H, 9 bohr off the centre of a cavity of radius 10, m = 1: a lower bound from the local energy, built term by term

An electron moves at distance a from a nucleus A of charge 1, fixed on the z axis at z = −4.5. Its distance from the point B on that axis at z = 4.5 is b, and a hard wall confines it to b ≤ 10. E is the lowest level with angular momentum 1 about the z axis. In atomic units
  H = −∇²/2 + V, with V = −1/a.
A large variational calculation gives E ≈ −0.021058 (computed). The task is to prove a lower bound without a basis set.

The configurations are |a − b| ≤ 9 ≤ a + b with b ≤ 10. Let c = (a² + b² − 81)/(2ab), the cosine of the angle between the directions to A and B. The lowest state is unique and has no nodes beyond those that its symmetry forces, so it is χ times a function of a and b, where χ = x + iy. As ∇²χ = 0, ∇²(χf) = χΔf, where Δf = ∇²f + 2∇χ·∇f/χ. Then
  |∇a|² = 1, |∇b|² = 1, ∇a·∇b = c, Δa = 4/a, Δb = 4/b.

The local energy of φ = χ exp(−S) is
  W = Hφ/φ = V + ΔS/2 − |∇S|²/2.
For any state ψ of this form, integration by parts gives ⟨ψ|H − W|ψ⟩ = ∫|∇ψ − ψ∇φ/φ|²/2 ≥ 0, so E ≥ inf W (Barta's inequality). Here S must be finite inside the region. It may have cusps, but no kink across a surface, which would add a delta function to W. W is concave in the coefficients of S, so optimizing them is a convex problem with one constraint for each configuration, and only a few constraints are active. Adding a multiple of f to S changes W at the rate Δf/2 − ∇S·∇f. It can raise the best bound by at most its coefficient times the sum of these rates, weighted by the active constraints' Lagrange multipliers. Limits are for ε → 0⁺. Where W diverges, the constraint is that its leading coefficient is not negative, and the rates are those of that coefficient. The rates use the printed coefficients. Multipliers and optimized values are only computed. The multipliers add up to 1, apart from those where W diverges, and negligible ones are left out. “Proved” means that W ≥ the bound, with its denominators cleared, was verified rigorously for all configurations by Bernstein subdivision. Proved bounds are rounded down, and the gaps and their percentages come from the bounds and E as printed.

Start with S = αa + β ln(100 − b²), for which
  W = (2α − 1)/a − α²/2 − 5β/(100 − b²) + 2αβbc/(100 − b²) − 2(β² + β)b²/(100 − b²)².
With β = 0 and α = 0.5, E ≥ −0.125 is proved, which leaves a gap of 0.10 to the computed E.
W is then constant, so every configuration is active.

Each new term comes from a scan of simple ones, with constants sized from the variational wave function. Every candidate in turn is added, with all the coefficients roughly optimized, and one is picked by how much of the gap it closes, with a penalty for a long Δf. The other candidates shown are sampled afterwards, favouring those that gain, but leaving out any that beat it or nearly tie. Pairs of the candidates shown are tried too, though some may be skipped. A pair is kept only if it looks clearly better than those tried that include the term picked and have no tiny coefficient. The search also tries dropping a term that it added earlier, or changing any constant in it. These tries are reported only when they are adopted.

Round 1. About 35 candidates are tried for a term γf, including these:
  f = b²/(2 + a), Δf = 10/(2 + a) − 4b²/(a(2 + a)²) − 4bc/(2 + a)² + 2b²/(2 + a)³.
  f = a(a² − b²), Δf = 8a − 4b²/a − 4bc.
  f = ln(200 + a²), Δf = 10/(200 + a²) − 4a²/(200 + a²)².
  f = ln(100 + a² − b²), Δf = −324/(100 + a² − b²)².
With all the coefficients optimized again:
  f | best γ | bound
  b²/(2 + a) | −0.014 | −0.067
  a(a² − b²) | −0.0010 | −0.052
  ln(200 + a²) | −4.0 | −0.062
  ln(100 + a² − b²) | −0.35 | −0.117
Keep a(a² − b²), so that S = αa + β ln(100 − b²) + γa(a² − b²).
With γ = −0.001, β = −0.7 and α = 0.431, E ≥ −0.053 is proved, which leaves a gap of 0.032.
At the optimum, the active constraints are:
  (1) a = 7.7, b = 7.6 (on the side of B): multiplier 0.97
  (2) a = 0.3, b = 9.3 (on the axis, on the side of A): multiplier 0.03
Constraint (2) lies on a = b − 9, where
  W = 2γ(b − 9) − 2γb − 5β/(100 − b²) − 2βb²/(100 − b²)² + (2α − 1)/(b − 9) − 18γ(2b − 9)/(b − 9) − (α − 9γ(2b − 9) + 2γ(b − 9)² − 2γb(b − 9) − 2βb/(100 − b²))²/2.

Round 2. About 35 candidates are tried for a term δf, including these:
  f = b⁴/(2 + a), Δf = 28b²/(2 + a) − 4b⁴/(a(2 + a)²) − 8b³c/(2 + a)² + 2b⁴/(2 + a)³.
  f = b²/(2 + a)², Δf = 10/(2 + a)² − 8b²/(a(2 + a)³) − 8bc/(2 + a)³ + 6b²/(2 + a)⁴.
  f = b⁴/(20 + a), Δf = 28b²/(20 + a) − 4b⁴/(a(20 + a)²) − 8b³c/(20 + a)² + 2b⁴/(20 + a)³.
  f = b², Δf = 10.
With all the coefficients optimized again:
  f | rates at (1), (2) | weighted sum | best δ | bound
  b⁴/(2 + a) | 3.0, −8900 | −260 | −0.00014 | −0.037
  b²/(2 + a)² | 0.0082, −72 | −2.2 | −0.021 | −0.040
  b⁴/(20 + a) | −0.096, −280 | −8.5 | −0.0012 | −0.048
  b² | −2.1, −23 | −2.7 | −0.0024 | −0.048
Keep b⁴/(2 + a), so that S = αa + β ln(100 − b²) + γa(a² − b²) + δb⁴/(2 + a).
With δ = −0.00014, γ = −0.0005, β = −0.94 and α = 0.37, E ≥ −0.0376 is proved, which leaves a gap of 0.017.
At the optimum, the active constraints are:
  (1) a = 6.7, b = 5.5 (on the side of B): multiplier 0.987
  (2) a = 0.7, b = 9.7 (on the axis, on the side of A): multiplier 0.01
  (3) a = 3.5, b = 5.5 (between A and B): multiplier 0.003

Round 3. About 35 candidates are tried for a term ηf, including these:
  f = b⁶, Δf = 54b⁴.
  f = b².
  f = ab², Δf = 10a + 4b²/a + 4bc.
  f = (a² − b²)², Δf = 648.
  f = b⁴, Δf = 28b².
  f = b³, Δf = 18b.
  f = b²/(20 + a)², Δf = 10/(20 + a)² − 8b²/(a(20 + a)³) − 8bc/(20 + a)³ + 6b²/(20 + a)⁴.
With all the coefficients optimized again:
  f | rates at (1), (2), (3) | weighted sum | best η | bound
  b⁶ | 20200, −1560000, 31400 | 4400 | no gain (meaning under about 1% of what is left to gain)
  b² | 3.4, −63, 7.4 | 2.7 | 0.0019 | −0.0347
  ab² | 21, −84, 26 | 20 | 0.00014 | −0.0355
  (a² − b²)² | 250, −11000, 470 | 140 | 0.000035 | −0.0339
  b⁴ | 320, −11000, 570 | 210 | 0.000021 | −0.0340
  b³ | 36, −900, 70 | 27 | 0.00023 | −0.0332
  b²/(20 + a)² | 0.0050, −0.14, 0.014 | 0.0036 | 1.5 | −0.0350
Some of their pairs, including the one that looked best, as ηf + ζg:
  f | g | best η, ζ | bound
  (a² − b²)² | b³ | 0.000012, 0.00021 | −0.0321
  ab² | b⁴ | 0.000031, 0.000017 | −0.0338
  b⁶ | ab² | 0.000000081, 0.00012 | −0.0350
  ab² | (a² − b²)² | 0.00022, 0.000032 | −0.0299
Keep ab² and (a² − b²)², so that S = αa + β ln(100 − b²) + γa(a² − b²) + δb⁴/(2 + a) + ηab² + ζ(a² − b²)².
With ζ = 0.00003, η = 0.0002, δ = −0.00017, γ = −0.00077, β = −0.887 and α = 0.36, E ≥ −0.0302 is proved, which leaves a gap of 0.0091.

So far, S = 0.36a − 0.887 ln(100 − b²) − 0.00077a(a² − b²) − 0.00017b⁴/(2 + a) + 0.0002ab² + 0.00003(a² − b²)²
gives E ≥ −0.0302. The gap is 8.8% of the first one. Optimized, all the terms give −0.0299, and leaving out one that was added earlier would give:
  without a(a² − b²): −0.045
  without b⁴/(2 + a): −0.047
  without ab²: −0.0339

The search went further. Those steps are left out, as each gained little or was not proved, but they did lead to a better bound. The best one proved is E ≥ −0.0289, which leaves a gap of 0.0078, and comes from
  S = 0.35a − 0.764 ln(100 − b²) − 0.00065a(a² − b²) − 0.0002b⁴/(2 + a) − 0.00003ab² + 0.00002(a² − b²)² − 0.4 ln(120 − b²).